Band bottom of a face-centred cubic array of quantum dots with space group Fm3̄m

A particle in the infinite continuum has H = −∇²/(4π²) + V. The cell is spanned by perpendicular vectors of length 1, with extra translations (0, 1/2, 1/2), (1/2, 0, 1/2) and (1/2, 1/2, 0). With centres in fractional coordinates, V = −3 in balls of radius 0.16 centred at (1/4, 1/4, 1/4) and (1/4, 1/4, 3/4); V = −6 in a ball of radius 0.12 centred at (0, 0, 0); and V = 0 elsewhere. Bound its least energy E₀.

Bounds are rounded outwards (lower ones down, upper ones up), and each term in a sum's upper bound is rounded up. Percentage widths come from the printed numbers.

The balls fill f = 8×(4π/3)×0.16³ ≈ 0.137258 and 4×(4π/3)×0.12³ ≈ 0.028953 of the cell. So ⟨V⟩ ≈ −0.58549, its variance is σ² ≈ 1.935, and −6 ≤ E₀ ≤ −0.585. Wave vectors are listed in the reciprocal basis, so exp(2πi G·r) is periodic for integers G = (h, j, l) that are all even or all odd, and |G|² = h² + j² + l². The ground state is periodic, and every wave but the constant has kinetic energy t = |G|² ≥ 3. Temple's bound fails, since 3 − 6 doesn't exceed ⟨V⟩. Capping all those t at 3 lowers H to 3 + V minus 3 times the projector on the constant. So E is a lower bound if 3 + V − E is positive, with harmonic mean at least 3. At E = −3.187 that mean is 1/(0.137258/3.187 + 0.028953/0.187 + 0.833789/6.187) ≈ 3.0061.

The Fourier coefficients are V(G) = Σ V f F S, where F = 3(sin x − x cos x)/x³ at x = 2π|G| × radius, and S is the mean of exp(−2πi G·r) over the centres. Let w sum |V(G)|² over a set of equivalent G, so that by Parseval the w total σ². Off the constant, H ≥ t − 6, so by the Schur complement any E below −3 with Σ w/(t − 6 − E) ≤ ⟨V⟩ − E is a lower bound. Try E = −3.079, with F and w calculated from unrounded values:

G | count | t | x | F | S | w | w/(t − 2.921) ≤
(1, 1, 1) | 8 | 3 | 1.74, 1.31 | 0.728, 0.840 | 0, 1 | 0.170153 | 2.1539
(2, 0, 0) | 6 | 4 | 2.01, 1.51 | 0.650, 0.790 | −1, 1 | 0.1019 | 0.0945
(2, 2, 0) | 12 | 8 | 2.84, 2.13 | 0.393, 0.613 | 1, 1 | 0.8641 | 0.1702
(3, 1, 1) | 24 | 11 | 3.33, 2.50 | 0.249, 0.499 | 0, 1 | 0.1805 | 0.0224
(2, 2, 2) | 8 | 12 | 3.48, 2.61 | 0.209, 0.465 | −1, 1 | 0.000243 | 0.0001
(4, 0, 0) | 6 | 16 | 4.02, 3.02 | 0.083, 0.341 | 1, 1 | 0.0522 | 0.0040
(3, 3, 1) | 24 | 19 | 4.38, 3.29 | 0.017, 0.263 | 0, 1 | 0.0500 | 0.0032
(4, 2, 0) | 24 | 20 | 4.50, 3.37 | −0.0004, 0.239 | −1, 1 | 0.0417 | 0.0025

The remaining 0.474, or 24% of σ², has t ≥ 24 and adds at most 0.0225. The total, 2.4733, is under ⟨V⟩ − E ≥ 2.4935, so E₀ ≥ −3.079, which beats −3.187.

Now keep all waves below t = Λ, and write [g] for a function's matrix in them. Schur's bound subtracts ([V²] − [V]²)/(Λ − 6 − E) from [V]. Capping the kinetic energy at Λ replaces [V] by [1/(Λ + V − E)]⁻¹ − Λ + E, since a positive g is at least [1/g]⁻¹. Either way, E is a lower bound if t plus that matrix has no eigenvalue below E.

waves | Λ | Ritz (upper) | Schur | capped | width/(⟨V⟩ − E₀) | time
1 | 3 | −0.58 | −3.64 | −3.19 | 775% | 4 ms
15 | 8 | −0.66 | −1.58 | −1.24 | 172% | 5 ms
59 | 16 | −0.87 | −1.04 | −1.00 | 39% | 12 ms
169 | 32 | −0.914 | −0.950 | −0.946 | 9.5% | 39 ms
411 | 56 | −0.918 | −0.934 | −0.933 | 4.5% | 0.2 s
965 | 99 | −0.9224 | −0.9279 | −0.9277 | 1.6% | 2.3 s

So −0.9277 ≤ E₀ ≤ −0.9224. The table's percentages take ⟨V⟩ − E₀ as 0.33691. From 169 waves on, the width falls about as Λ^−1.6. The Ritz state has kinetic energy 0.53, and 20% and 14% of its weight in the two sets of balls, which fill 14% and 2.9%.

Second-order perturbation theory has Σw/t ≈ 0.0567 + 0.0255 + 0.1080 + 0.0164 + 2×10⁻⁵ + 0.0033 + 0.0026 + 0.0021, plus at most 0.0198. Its energy, in [−0.820, −0.800], is provably too high.

At other strengths:

V scaled by | ⟨V⟩ | capped, one wave | E₀ from 411 waves
−1 | 0.585 | 0.275 | [0.4200, 0.4242]
0.25 | −0.146 | −0.203 | [−0.1618, −0.1612]
1 | −0.585 | −3.187 | [−0.933, −0.918]
4 | −2.342 | −21.101 | [−13.91, −13.49]